Choosing operators to bound an observable: 6 electrons in 5 orbitals of carbonyl sulfide with its O–C–S angle at 125°

Carbonyl sulfide (COS, SMILES O=C=S), with its O–C–S angle set to 125°. It lies in the xy plane. Bond lengths in Å: O–C 1.15; C–S 1.54. We keep 6 electrons in 5 localized RHF/6-31G orbitals, and freeze the other 24. Filled in the mean field: 1 = π(O–C), 2 = πz(O–C), 3 = πz(C–S). Empty: 4 = πz*(O–C–S), 5 = σ*(O–C–S).

Let a_p and b_p remove an up and a down electron from orbital p, and E_pq = a_p†a_q + b_p†b_q. Then H = Σ h_pq E_pq + ½ Σ (pq|rs) (E_pq E_rs − δ_qr E_ps) is defined by these rounded integrals, with h_pq = h_qp and (pq|rs) = (qp|rs) = (rs|pq). Any others are set to zero. That can drop small repulsion integrals, apart from their mean field, which we add to h. With that and the rounding, this H is only a model of the active space. Energies are in millihartree.
h11 = −2932, h22 = −2942, h33 = −1906, h44 = −2173, h55 = −2173, h15 = −238, h23 = −76, h24 = −234, h34 = 274
(11|11) = 628, (11|22) = 583, (11|33) = 260, (11|44) = 447, (11|55) = 486, (22|22) = 650, (22|33) = 262, (22|44) = 473, (22|55) = 456, (33|33) = 430, (33|44) = 346, (33|55) = 328, (44|44) = 498, (44|55) = 469, (55|55) = 520
(12|12) = 28, (13|13) = 2, (14|14) = 14, (15|15) = 123, (23|23) = 15, (24|24) = 123, (25|25) = 13, (34|34) = 74, (35|35) = 8, (45|45) = 20
(11|15) = 109, (11|23) = −5, (11|24) = 95, (11|34) = −85, (22|15) = 104, (22|23) = −11, (22|24) = 125, (22|34) = −94, (33|15) = −36, (33|23) = 5, (33|24) = −46, (33|34) = 43, (44|15) = −16, (44|23) = 26, (44|24) = −22, (44|34) = −81, (55|15) = −19, (55|23) = 22, (55|24) = −13, (55|34) = −74
(12|14) = 7, (12|25) = 10, (12|35) = −4, (12|45) = 14, (13|14) = −4, (13|25) = −4, (13|35) = −2, (13|45) = 2, (14|25) = 11, (14|35) = 2, (14|45) = −3, (15|23) = −28, (15|24) = 99, (15|34) = 3, (23|24) = −36, (23|34) = −19, (24|34) = 4, (25|35) = 2, (25|45) = −3, (35|45) = −5

E₀ is the lowest energy of this finite-basis H for 6 electrons with total spin 0. ⟨H⟩ is linear in the moments γ_pq = ⟨E_pq⟩ and Γ(pq|rs) = ⟨E_pq E_rs⟩ − δ_qr γ_ps, the spin-free one- and two-electron reduced density matrices (RDMs). As H is real, we can take the state to be real, with γ_pq = γ_qp and Γ(pq|rs) = Γ(rs|pq) = Γ(qp|sr). Minimizing ⟨H⟩ over all values of the moments that meet a chosen set of necessary conditions is a semidefinite program, and gives a lower bound (the variational 2-RDM method, or bootstrap).

Our operators are the excitations E_pq, the triplet excitations M_pq = √6 b_p†a_q, the singlet pairs S_pq = b_q a_p + b_p a_q, the triplet pairs T_pq = √6 a_q a_p, the hole pairs S† and T†, and c_p = √2 a_p and c†. The square roots only clear fractions. Averaging a state over all directions of its spin leaves γ and Γ unchanged, so we always do so, for trial states too. Then γ and Γ determine the averages of our operators' products. Normal ordering gives
⟨E_pq†E_rs⟩ = δ_pr γ_qs + Γ(qp|rs)
⟨M_pq†M_rs⟩ = 3δ_pr γ_qs − Γ(qp|rs) − 2Γ(qs|rp)
⟨S_pq†S_rs⟩ = Γ(pr|qs) + Γ(ps|qr)
⟨T_pq†T_rs⟩ = Γ(pr|qs) − Γ(ps|qr)
For holes, add 2δ_pq w_rs + 2δ_rs w_pq − δ_ps w_rq − δ_rq w_ps to each Γ(pq|rs), where w = δ − γ.

The N-representability conditions that we impose are:
- Sum rules, two for the number of electrons and one for the total spin: Σ γ_pp = 6, Σ_r Γ(pq|rr) = 5γ_pq and Σ_r Γ(pr|rq) = −γ_pq.
- Box bounds: 0 ≤ γ_pp ≤ 2, 0 ≤ Γ(pp|qq) ≤ 4, and any other γ is within ±1 and Γ within ±2.
- ⟨A†A⟩ ≥ 0 for each single operator A above.
- The square O†O has ⟨O†O⟩ ≥ 0 for every real combination O of the operators in a chosen basis, so that their moment matrix ⟨A†B⟩ is positive semidefinite. It has a block for each type of operator, and the constant 1 counts as type E. Complete blocks give the P (S, T), Q (S†, T†) and G (E, M) conditions.

This H is small enough to diagonalize, so we do that first. To make a trial state, we take the main kets of the exact lowest state, and optimize and round their amplitudes. This trial state, which we don't normalize, gives an upper bound. In its kets, pq creates the singlet pair a_p†b_q† + a_q†b_p†, and pp creates a_p†b_p†.
ψ = 500|11 22 33⟩ − 52|11 33 44⟩ − 45|22 33 55⟩ − 39|11 22 44⟩ − 30|15 24 33⟩ − 17|11 24 33⟩ − 10|15 33 44⟩ − 9|15 22 33⟩ − 9|24 33 55⟩ + 7|12 33 45⟩ − 6|22 33 44⟩ − 5|11 23 44⟩ − 5|11 33 55⟩ + 4|22 44 55⟩ + 4|33 44 55⟩ − 3|15 23 44⟩ + 2|15 22 44⟩
Its energy is U ≈ −9577.144, and its correlation energy, counted from its first ket, is 55. The orbitals hold 1.96, 1.96, 1.99, 0.06 and 0.04 electrons, each rounded separately. By the gap we mean U minus the lower bound, and by a gain or loss a rise or fall of the lower bound. We also solve with complete blocks beforehand, and use that bound and E₀ to judge our progress and decide when to stop.

We want to bound X = γ24 in the lowest state with this number and spin. It is the density matrix's element between orbitals 2 and 4, and is −0.046 in ψ. That lowest state has ⟨H⟩ ≤ U, so we add that to the conditions, and find the least and the greatest X that they allow. We start from the 74 operators that come nearest to annihilating ψ, add 6 by a greedy search for the energy's bound, and drop 28 that add little to it. That gives this basis:
Block E: all but the constant, E11, E33, E41, E43, E45, E52, E53 and E54
Block M: all but M13, M31, M33, M41, M42, M43, M51, M52 and M53
Block S†: all but S24†
Block T†: T13†, T23†, T24†, T34†, T35†

We first find the interval that complete blocks allow, so that we can stop if ours gets nearly as narrow. At each step we look for single operators or groups of up to three that would rule out the solution at either end, and shortlist them by cheap estimates that use ψ. We try each candidate by solving for both ends again, and keep the one that narrows the interval most per operator. Those that we show or work through are picked afterwards: the winner, the best for each end and for the energy, and a sample that favours the better ones. We give each with the lowest eigenvalue that its block would have at each end's solution, and with what it would gain for the energy's own lower bound. The ends are rounded outwards, and their rises and falls follow from the rounded ends. Choices are made before rounding, and ties or very near ties are broken arbitrarily. Gains, losses and computed bounds follow from the rounded gaps, so a very small gain or loss shows as zero. Moments, matrix entries, weights and other diagnostics are each rounded from unrounded values, so they can disagree in the last digits, or show as zero when small. Numbers are computed in floating point unless they are called proved. Proved bounds are also rounded outwards, and the proof rounds U up. By the minimizer we mean the optimal moments, taken near their analytic centre if they aren't unique.

Step 1. Now −0.275 ≤ X ≤ 0.351, and the gap is 18.96. We try 24 candidates, and show 8.
The solution with the greatest X has Γ(24|33) = 0.80 (−0.09 in ψ; coefficient −92 in ⟨H⟩, counting every term with this moment). For A = E24, B = E33 and C = E22,
⟨A†A⟩ = γ44 + Γ(24|42) = 0.16
⟨A†B⟩ = Γ(24|33) = 0.80, ⟨B†B⟩ = γ33 + Γ(33|33) = 3.54
⟨A†C⟩ = γ24 + Γ(22|24) = 0.62, ⟨B†C⟩ = Γ(22|33) = 3.51, ⟨C†C⟩ = γ22 + Γ(22|22) = 3.64
So O = A − 0.7B + 0.5C has ⟨O†O⟩ = −0.15, against 0.29 in ψ.
add | eigenvalue at the least X | at the greatest | rise of the least X | fall of the greatest | gain for the energy
E33 | −0.090 | −0.35 | 0.063 | 0.204 | 9.97
E41 | −0.0054 | −0.057 | 0.001 | 0.016 | 0.31
E54 | −0.013 | −0.023 | 0.002 | 0.006 | 0.04
M42 | −0.045 | −0.24 | 0.003 | 0.081 | 0.93
M51 | −0.029 | −0.013 | 0.002 | 0.002 | 0.20
T12†, T14† | −0.059 | −0.20 | 0.013 | 0.070 | 3.46
T12†, T14†, T45† | −0.12 | −0.21 | 0.030 | 0.082 | 5.21
T12†, T45† | −0.051 | −0.10 | 0.010 | 0.034 | 2.29
We keep E33, which counts the electrons in πz(C–S).

Step 2. Now −0.212 ≤ X ≤ 0.147, and the gap is 8.99. We try 23 candidates, and show 8.
The solution with the greatest X has γ24 = 0.15 (−0.05 in ψ; coefficient −468 in ⟨H⟩), Γ(22|44) = 0.078 (0.045 in ψ), Γ(24|44) = 0.023 (0.012 in ψ; coefficient −44 in ⟨H⟩), γ22 = 1.94, γ44 = 0.079, Γ(24|24) = −0.19, Γ(24|42) = 0.012 and Γ(44|44) = 0.035. For O = M24 + 0.6 M44 − 0.1 M42,
⟨O†O⟩ = [3γ44 − 2Γ(22|44) − Γ(24|42)] + 0.36[3γ44 − 3Γ(44|44)] + 0.01[3γ22 − 2Γ(22|44) − Γ(24|42)] − 3.6Γ(24|44) + 0.6Γ(24|24) − 0.12[3γ24 − 3Γ(24|44)] = 0.069 + 0.048 + 0.057 − 0.083 − 0.114 − 0.046 = −0.069, against 0.0087 in ψ.
add | at the least | at the greatest | rise | fall | energy
E43 | −0.027 | −0.0083 | 0.023 | 0.002 | 0.77
E53 | −0.010 | −0.010 | 0.002 | 0.002 | 0.38
M41 | −0.019 | −0.029 | 0.001 | 0.003 | 0.16
M42 | −0.046 | −0.068 | 0.011 | 0.023 | 1.55
M43 | −0.077 | −0.029 | 0.019 | 0.006 | 0.83
M51 | −0.027 | −0.036 | 0.006 | 0.008 | 0.81
T12†, T14† | −0.013 | −0.042 | 0.001 | 0.013 | 0.77
T25† | 0 | −0.0081 | 0.000 | 0.001 | 0.04
We keep M42, which moves an electron from πz(O–C) to πz*(O–C–S) and flips its spin.

Step 3. Now −0.201 ≤ X ≤ 0.124, and the gap is 7.44. We try 22 candidates, and show 10.
The solution with the least X has Γ(23|34) = 0.20 (0.05 in ψ; coefficient −38 in ⟨H⟩), Γ(34|43) = −0.069 (−0.043 in ψ; coefficient 74 in ⟨H⟩), Γ(23|43) = 0.017 (−0.004 in ψ; coefficient −38 in ⟨H⟩), γ33 = 1.975, γ44 = 0.094, Γ(23|32) = −1.904 and Γ(34|34) = −0.205. For O = E34 − 0.6 E23 + 0.2 E43,
⟨O†O⟩ = [γ44 + Γ(34|43)] + 0.36[γ33 + Γ(23|32)] + 0.04[γ33 + Γ(34|43)] − 1.2Γ(23|43) + 0.4Γ(34|34) − 0.24Γ(23|34) = 0.025 + 0.026 + 0.076 − 0.020 − 0.082 − 0.048 = −0.023, against 0.039 in ψ.
add | at the least | at the greatest | rise | fall | energy
E43 | −0.026 | −0.0078 | 0.020 | 0.005 | 1.00
1 | −0.0028 | −0.0064 | 0.007 | 0.018 | 1.00
E11 | −0.010 | −0.024 | 0.007 | 0.018 | 1.00
E41 | −0.0056 | −0.012 | 0.001 | 0.005 | 0.22
E41, E45 | −0.029 | −0.028 | 0.012 | 0.015 | 1.07
M41 | −0.019 | −0.036 | 0.001 | 0.006 | 0.26
M43 | −0.078 | −0.032 | 0.018 | 0.006 | 0.75
M51 | −0.018 | −0.032 | 0.003 | 0.007 | 0.48
M52 | −0.0075 | −0.027 | 0.000 | 0.001 | 0.02
M53 | −0.0025 | −0.0028 | 0.000 | 0.000 | 0.00
We keep E43, which moves an electron from πz(C–S) to πz*(O–C–S).

Step 4. Now −0.181 ≤ X ≤ 0.119, and the gap is 6.44. We try 23 candidates, and show 9.
The solution with the greatest X has γ15 = −0.10 (−0.01 in ψ; coefficient −476 in ⟨H⟩) and Γ(11|22) = 3.81 (3.86 in ψ). For A = T12†, B = T35† and C = T13†,
⟨A†A⟩ = 6 − 3γ11 − 3γ22 + Γ(11|22) − Γ(12|21) = 0
⟨A†B⟩ = Γ(13|25) − Γ(15|23) = 0.0043, ⟨B†B⟩ = 6 − 3γ33 − 3γ55 + Γ(33|55) − Γ(35|53) = 0.009
⟨A†C⟩ = −3γ23 + Γ(11|23) − Γ(12|31) = 0.011, ⟨B†C⟩ = 3γ15 + Γ(13|35) − Γ(15|33) = −0.012, ⟨C†C⟩ = 6 − 3γ11 − 3γ33 + Γ(11|33) − Γ(13|31) = 0.05
So O = A − 0.5B − 0.3C has ⟨O†O⟩ = −0.0078, against 0.038 in ψ.
add | at the least | at the greatest | rise | fall | energy
1 | −0.0020 | −0.0062 | 0.006 | 0.018 | 0.89
E11 | −0.0072 | −0.023 | 0.006 | 0.018 | 0.89
E41, E45, E54 | −0.027 | −0.030 | 0.013 | 0.018 | 1.35
M43 | −0.0087 | −0.019 | 0.001 | 0.003 | 0.09
M52 | −0.019 | −0.027 | 0.001 | 0.002 | 0.04
S11, S22, S55 | −0.0034 | −0.027 | 0.000 | 0.004 | 0.06
T12† | 0 | −0.0057 | 0.000 | 0.001 | 0.00
T12†, T14† | 0 | −0.033 | 0.000 | 0.014 | 0.29
T15† | −0.037 | −0.019 | 0.006 | 0.003 | 0.48
We keep the constant.

Step 5. Now −0.175 ≤ X ≤ 0.101, and the gap is 5.55. We try 22 candidates, and show 7.
The solution with the least X has γ15 = 0.04 (−0.01 in ψ; coefficient −476 in ⟨H⟩) and Γ(12|14) = −0.024 (0.000 in ψ; coefficient 14 in ⟨H⟩). For A = S11†, B = S24†, C = S15† and D = S55†,
⟨A†A⟩ = 4 − 4γ11 + 2Γ(11|11) = 0.041
⟨A†B⟩ = 2Γ(12|14) = −0.047, ⟨B†B⟩ = 2 − γ22 − γ44 + Γ(22|44) + Γ(24|42) = 0.079
⟨A†C⟩ = −2γ15 + 2Γ(11|15) = −0.005, ⟨B†C⟩ = Γ(12|54) + Γ(14|52) = −0.032, ⟨C†C⟩ = 2 − γ11 − γ55 + Γ(11|55) + Γ(15|51) = 0.04
⟨A†D⟩ = 2Γ(15|15) = −0.36, ⟨B†D⟩ = 2Γ(25|45) = 0.03, ⟨C†D⟩ = −2γ15 + 2Γ(15|55) = −0.08, ⟨D†D⟩ = 4 − 4γ55 + 2Γ(55|55) = 3.87
So O = A + 0.6B + 0.5C + 0.1D has ⟨O†O⟩ = −0.039, against 0.013 in ψ.
add | at the least | at the greatest | rise | fall | energy
M13 | −0.0014 | −0.0050 | 0.000 | 0.001 | 0.01
M31 | −0.0047 | −0.00069 | 0.000 | 0.000 | 0.01
M51 | −0.017 | −0.027 | 0.002 | 0.007 | 0.23
M52 | −0.011 | −0.016 | 0.000 | 0.001 | 0.01
S11, S34, S55 | −0.0050 | −0.012 | 0.000 | 0.001 | 0.04
S24† | −0.033 | −0.019 | 0.007 | 0.007 | 0.60
T12† | 0 | −0.0053 | 0.000 | 0.001 | 0.00
We keep S24†, which puts a singlet pair into πz(O–C) and πz*(O–C–S).

Step 6. Now −0.168 ≤ X ≤ 0.094, and the gap is 4.95. We try 21 candidates, and show 6.
The solution with the greatest X has Γ(11|55) = 0.040 (0.020 in ψ) and Γ(15|15) = −0.22 (−0.17 in ψ; coefficient 123 in ⟨H⟩). For A = M15, B = M24 and C = M51,
⟨A†A⟩ = 3γ55 − 2Γ(11|55) − Γ(15|51) = 0.063
⟨A†B⟩ = −2Γ(12|45) − Γ(15|42) = 0.028, ⟨B†B⟩ = 3γ44 − 2Γ(22|44) − Γ(24|42) = 0.06
⟨A†C⟩ = −3Γ(15|15) = 0.65, ⟨B†C⟩ = −2Γ(14|25) − Γ(15|24) = 0.06, ⟨C†C⟩ = 3γ11 − 2Γ(11|55) − Γ(15|51) = 5.76
So O = A − 0.3B − 0.1C has ⟨O†O⟩ = −0.017, against 0.0087 in ψ.
add | at the least | at the greatest | rise | fall | energy
E41, E45, E54 | −0.015 | −0.017 | 0.009 | 0.012 | 0.73
E45 | −0.00021 | −0.012 | 0.000 | 0.002 | 0.04
E45, E53, E54 | −0.012 | −0.019 | 0.004 | 0.012 | 0.74
M51 | −0.014 | −0.028 | 0.003 | 0.011 | 0.38
M52 | −0.00038 | −0.020 | 0.000 | 0.001 | 0.02
T12†, T25†, T45† | −0.0091 | −0.032 | 0.001 | 0.013 | 0.50
We keep M51, which moves an electron from π(O–C) to σ*(O–C–S) and flips its spin.

Step 7. Now −0.165 ≤ X ≤ 0.083, and the gap is 4.57. We try 20 candidates, and show 7.
The solution with the least X has Γ(12|25) = −0.03 (0.02 in ψ; coefficient 20 in ⟨H⟩). For A = E45, B = E25, C = E21 and D = E41,
⟨A†A⟩ = γ55 + Γ(45|54) = 0.031
⟨A†B⟩ = Γ(25|54) = −0.0074, ⟨B†B⟩ = γ55 + Γ(25|52) = 0.001
⟨A†C⟩ = Γ(12|45) = −0.0429, ⟨B†C⟩ = γ15 + Γ(12|25) = 0.009, ⟨C†C⟩ = γ11 + Γ(12|21) = 0.070
⟨A†D⟩ = γ15 + Γ(14|45) = 0.030, ⟨B†D⟩ = Γ(14|25) = 0.058, ⟨C†D⟩ = Γ(12|41) = 0.170, ⟨D†D⟩ = γ11 + Γ(14|41) = 1.89
So O = A + 0.8B + 0.7C − 0.1D has ⟨O†O⟩ = −0.016, against 0.0074 in ψ.
add | at the least | at the greatest | rise | fall | energy
E41 | −0.0019 | −0.0070 | 0.001 | 0.004 | 0.15
E41, E45 | −0.013 | −0.013 | 0.005 | 0.006 | 0.39
E41, E45, E54 | −0.016 | −0.014 | 0.009 | 0.010 | 0.66
M13 | −0.00049 | −0.0013 | 0.000 | 0.000 | 0.01
M43 | −0.014 | −0.024 | 0.002 | 0.003 | 0.25
S11, S44, S55 | 0.011 | −0.0018 | 0.000 | 0.000 | 0.00
T12†, T14†, T45† | −0.0087 | −0.027 | 0.001 | 0.008 | 0.45
We keep E41, E45 and E54.

Step 8. Now −0.156 ≤ X ≤ 0.073, and the gap is 3.91. We try 16 candidates, and show 9.
The solution with the greatest X has γ55 = 0.054 (0.036 in ψ) and Γ(15|33) = −0.15 (−0.03 in ψ; coefficient −72 in ⟨H⟩). For A = T35†, B = T12† and C = T13†,
⟨A†A⟩ = 6 − 3γ33 − 3γ55 + Γ(33|55) − Γ(35|53) = 0.0047
⟨A†B⟩ = Γ(13|25) − Γ(15|23) = 0.00508, ⟨B†B⟩ = 6 − 3γ11 − 3γ22 + Γ(11|22) − Γ(12|21) = 0.0052
⟨A†C⟩ = 3γ15 + Γ(13|35) − Γ(15|33) = 0.0049, ⟨B†C⟩ = −3γ23 + Γ(11|23) − Γ(12|31) = 0.0002, ⟨C†C⟩ = 6 − 3γ11 − 3γ33 + Γ(11|33) − Γ(13|31) = 0.04
So O = A − 0.9B − 0.1C has ⟨O†O⟩ = −0.00078, against 0.063 in ψ.
add | at the least | at the greatest | rise | fall | energy
E52 | −0.0036 | −0.0072 | 0.002 | 0.004 | 0.17
E53 | −0.0044 | −0.0054 | 0.004 | 0.003 | 0.42
M13 | −0.00058 | −0.00044 | 0.000 | 0.000 | 0.02
M31 | −0.0021 | −0.0017 | 0.000 | 0.000 | 0.04
M43 | −0.019 | −0.025 | 0.004 | 0.004 | 0.35
M52 | −0.0032 | −0.018 | 0.000 | 0.001 | 0.01
M53 | −0.0021 | −0.0018 | 0.001 | 0.000 | 0.00
T12† | 0 | −0.00046 | 0.000 | 0.000 | 0.00
T15† | −0.0072 | −0.0070 | 0.003 | 0.001 | 0.09
We keep M43, which moves an electron from πz(C–S) to πz*(O–C–S) and flips its spin.

Step 9. Now −0.152 ≤ X ≤ 0.069, and the gap is 3.56. We try 12 candidates, and show 6.
The solution with the greatest X has Γ(11|22) = 3.844 (3.861 in ψ) and Γ(12|21) = −1.908 (−1.925 in ψ; coefficient 28 in ⟨H⟩). For A = T12† and B = T45†,
⟨A†A⟩ = 6 − 3γ11 − 3γ22 + Γ(11|22) − Γ(12|21) = 0.005
⟨A†B⟩ = Γ(14|25) − Γ(15|24) = 0.34, ⟨B†B⟩ = 6 − 3γ44 − 3γ55 + Γ(44|55) − Γ(45|54) = 5.75
So O = A − 0.06B has ⟨O†O⟩ = −0.015, against 0.0052 in ψ.
add | at the least | at the greatest | rise | fall | energy
E52 | −0.0035 | −0.0074 | 0.002 | 0.005 | 0.26
M53 | −0.0019 | −0.0018 | 0.001 | 0.000 | 0.00
T12†, T14†, T45† | −0.0076 | −0.018 | 0.003 | 0.010 | 0.52
T12†, T25†, T45† | −0.0071 | −0.018 | 0.002 | 0.013 | 0.51
T12†, T45† | −0.0051 | −0.015 | 0.001 | 0.004 | 0.23
T15† | −0.0063 | −0.0064 | 0.003 | 0.001 | 0.15
We keep E52, which moves an electron from πz(O–C) to σ*(O–C–S).

Step 10. Now −0.150 ≤ X ≤ 0.064, and the gap is 3.30. We try 13 candidates, and show 9.
The solution with the least X has γ24 = −0.15 (−0.05 in ψ; coefficient −468 in ⟨H⟩) and γ15 = 0.03 (−0.01 in ψ; coefficient −476 in ⟨H⟩). For A = T12†, B = T25† and C = T14†,
⟨A†A⟩ = 6 − 3γ11 − 3γ22 + Γ(11|22) − Γ(12|21) = 0.015
⟨A†B⟩ = 3γ15 + Γ(12|25) − Γ(15|22) = 0.044, ⟨B†B⟩ = 6 − 3γ22 − 3γ55 + Γ(22|55) − Γ(25|52) = 0.150
⟨A†C⟩ = −3γ24 + Γ(11|24) − Γ(12|41) = −0.011, ⟨B†C⟩ = Γ(12|45) − Γ(15|42) = −0.092, ⟨C†C⟩ = 6 − 3γ11 − 3γ44 + Γ(11|44) − Γ(14|41) = 0.072
So O = A − 0.7B − 0.6C has ⟨O†O⟩ = −0.011, against 0.016 in ψ.
add | at the least | at the greatest | rise | fall | energy
E53 | −0.0028 | −0.0030 | 0.002 | 0.002 | 0.14
M13 | −0.00022 | −0.00089 | 0.000 | 0.001 | 0.02
M31 | −0.00093 | −0.00011 | 0.000 | 0.000 | 0.00
M41 | −0.0065 | −0.0026 | 0.002 | 0.001 | 0.00
M53 | −0.0021 | −0.0020 | 0.001 | 0.001 | 0.01
T12†, T14†, T25† | −0.0070 | −0.011 | 0.004 | 0.008 | 0.25
T12†, T14†, T45† | −0.0070 | −0.014 | 0.003 | 0.009 | 0.39
T12†, T25†, T45† | −0.0068 | −0.015 | 0.002 | 0.010 | 0.41
T15† | −0.0046 | −0.0044 | 0.003 | 0.001 | 0.08
We keep E53, which moves an electron from πz(C–S) to σ*(O–C–S).

Step 11. Now −0.148 ≤ X ≤ 0.062, and the gap is 3.16. We try 12 candidates, and show 6.
The solution with the greatest X has Γ(15|22) = −0.14 (−0.05 in ψ; coefficient 208 in ⟨H⟩) and Γ(12|25) = 0.07 (0.02 in ψ; coefficient 20 in ⟨H⟩). For A = T12†, B = T25† and C = T45†,
⟨A†A⟩ = 6 − 3γ11 − 3γ22 + Γ(11|22) − Γ(12|21) = 0.009
⟨A†B⟩ = 3γ15 + Γ(12|25) − Γ(15|22) = 0.010, ⟨B†B⟩ = 6 − 3γ22 − 3γ55 + Γ(22|55) − Γ(25|52) = 0.08
⟨A†C⟩ = Γ(14|25) − Γ(15|24) = 0.33, ⟨B†C⟩ = −3γ24 + Γ(24|55) − Γ(25|54) = −0.15, ⟨C†C⟩ = 6 − 3γ44 − 3γ55 + Γ(44|55) − Γ(45|54) = 5.75
So O = A − 0.2B − 0.06C has ⟨O†O⟩ = −0.014, against 0.0009 in ψ.
add | at the least | at the greatest | rise | fall | energy
M52 | −0.0047 | −0.0049 | 0.001 | 0.001 | 0.01
M53 | −0.00075 | −0.00019 | 0.001 | 0.001 | 0.01
T12†, T14†, T25† | −0.0060 | −0.011 | 0.003 | 0.008 | 0.25
T12†, T25†, T45† | −0.0047 | −0.014 | 0.001 | 0.009 | 0.34
T14†, T25†, T45† | −0.0080 | −0.011 | 0.005 | 0.006 | 0.22
T15† | −0.0039 | −0.0025 | 0.002 | 0.001 | 0.03
We keep T12†, T14† and T25†.

Step 12. Now −0.145 ≤ X ≤ 0.054, and the gap is 2.914. We try 11 candidates, and show 5.
The solution with the greatest X has Γ(15|15) = −0.2050 (−0.172 in ψ; coefficient 123 in ⟨H⟩), Γ(11|11) = 1.94, Γ(14|14) = −0.056, Γ(44|44) = 0.034, Γ(45|45) = −0.0008 and Γ(55|55) = 0.0214. For O = S55 + 0.2 S44 + 0.1 S11,
⟨O†O⟩ = 2Γ(55|55) + 0.08Γ(44|44) + 0.02Γ(11|11) + 0.8Γ(45|45) + 0.4Γ(15|15) + 0.08Γ(14|14) = 0.0428 + 0.0027 + 0.0388 − 0.0006 − 0.0820 − 0.0045 = −0.0028, against 0.0085 in ψ.
add | at the least | at the greatest | rise | fall | energy
M31 | −0.000009 | −0.000001 | 0.000 | 0.000 | 0.000
M53 | −0.00093 | −0.00024 | 0.000 | 0.000 | 0.001
S11, S44, S55 | 0.0010 | −0.0031 | 0.000 | 0.000 | 0.000
T15† | −0.0046 | −0.0046 | 0.002 | 0.001 | 0.049
T45† | −0.0075 | −0.013 | 0.005 | 0.008 | 0.325
We keep T45†, which puts a triplet pair into πz*(O–C–S) and σ*(O–C–S).

Step 13. Now −0.140 ≤ X ≤ 0.046, and the gap is 2.589. We try 12 candidates, and show 6.
The solution with the least X has γ44 = 0.071 (0.055 in ψ). For A = T15† and B = T24†,
⟨A†A⟩ = 6 − 3γ11 − 3γ55 + Γ(11|55) − Γ(15|51) = 0
⟨A†B⟩ = Γ(12|54) − Γ(14|52) = −0.0027, ⟨B†B⟩ = 6 − 3γ22 − 3γ44 + Γ(22|44) − Γ(24|42) = 0
So O = A + B has ⟨O†O⟩ = −0.0054, against 0.00011 in ψ.
add | at the least | at the greatest | rise | fall | energy
T15† | −0.0031 | −0.0031 | 0.000 | 0.000 | 0.025
M13 | 0 | −0.00059 | 0.000 | 0.000 | 0.002
M13, M41, M52 | −0.0011 | −0.0021 | 0.000 | 0.000 | 0.005
M52, M53 | −0.0014 | −0.00019 | 0.000 | 0.000 | 0.003
M53 | −0.00062 | −0.000087 | 0.000 | 0.000 | 0.001
S11, S44, S55 | −0.00091 | −0.0048 | 0.000 | 0.000 | 0.008
We keep T15†, which puts a triplet pair into π(O–C) and σ*(O–C–S).

Step 14. Now −0.140 ≤ X ≤ 0.046, and the gap is 2.564. We try 12 candidates, and show 8.
The solution with the least X has Γ(24|24) = −0.2325 (−0.198 in ψ; coefficient 123 in ⟨H⟩), Γ(22|22) = 1.91, Γ(23|23) = 0.02, Γ(33|33) = 1.99, Γ(34|34) = −0.150 and Γ(44|44) = 0.0375. For O = S44 + 0.12 S22 + 0.07 S33,
⟨O†O⟩ = 2Γ(44|44) + 0.0288Γ(22|22) + 0.0098Γ(33|33) + 0.48Γ(24|24) + 0.28Γ(34|34) + 0.0336Γ(23|23) = 0.0750 + 0.0550 + 0.0195 − 0.1116 − 0.0420 + 0.0007 = −0.0034, against 0.0084 in ψ.
add | at the least | at the greatest | rise | fall | energy
M13 | −0.000003 | −0.00045 | 0.000 | 0.000 | 0.003
M13, M41, M52 | −0.0057 | −0.0068 | 0.001 | 0.001 | 0.068
M13, M52 | −0.0021 | −0.0012 | 0.001 | 0.000 | 0.006
M31 | 0 | −0.000023 | 0.000 | 0.000 | 0.000
M41, M52 | −0.0052 | −0.0067 | 0.001 | 0.001 | 0.059
M41, M52, M53 | −0.0060 | −0.0072 | 0.002 | 0.001 | 0.070
S11, S22, S55 | −0.000036 | −0.0018 | 0.000 | 0.000 | 0.002
S22, S33, S44 | −0.0034 | 0.0007 | 0.001 | 0.000 | 0.003
We keep M41 and M52.

We have added 19 operators. We stop here to keep the program small. A greedy search for the energy's bound, in which we allow larger groups, would have added the constant, E33, E41, E43, E45, E52, E53, E54, M42, M43, M51, S24†, T12†, T14†, T25† and T45† instead. It takes two more steps, which we undo because they gain less per operator than this search's threshold for a last step, about 1.4% of the gap. For X the threshold was 0.4% of the interval's width, so the comparison isn't on equal terms.
basis | least X | greatest X | energy's gap
chosen for X | −0.139 | 0.045 | 2.505
chosen for the energy | −0.140 | 0.046 | 2.589
complete | −0.127 | 0.034 | 1.917

For a proof, we bound H + fX from below with our basis, where 1/|f| is about the multiplier of the energy condition at each end. The certificates, rounded to rational numbers and verified in exact arithmetic, prove that in every state with this number and spin:
⟨H⟩ + 57X ≥ −9585.03, so ⟨H⟩ ≤ −9577.14 gives X ≥ −0.139.
⟨H⟩ − 53X ≥ −9579.51, so ⟨H⟩ ≤ −9577.14 gives X ≤ 0.045.
So we have proved −0.139 ≤ X ≤ 0.045 in the lowest state of this H with this number and spin. The exact state from our earlier diagonalization has X ≈ −0.045.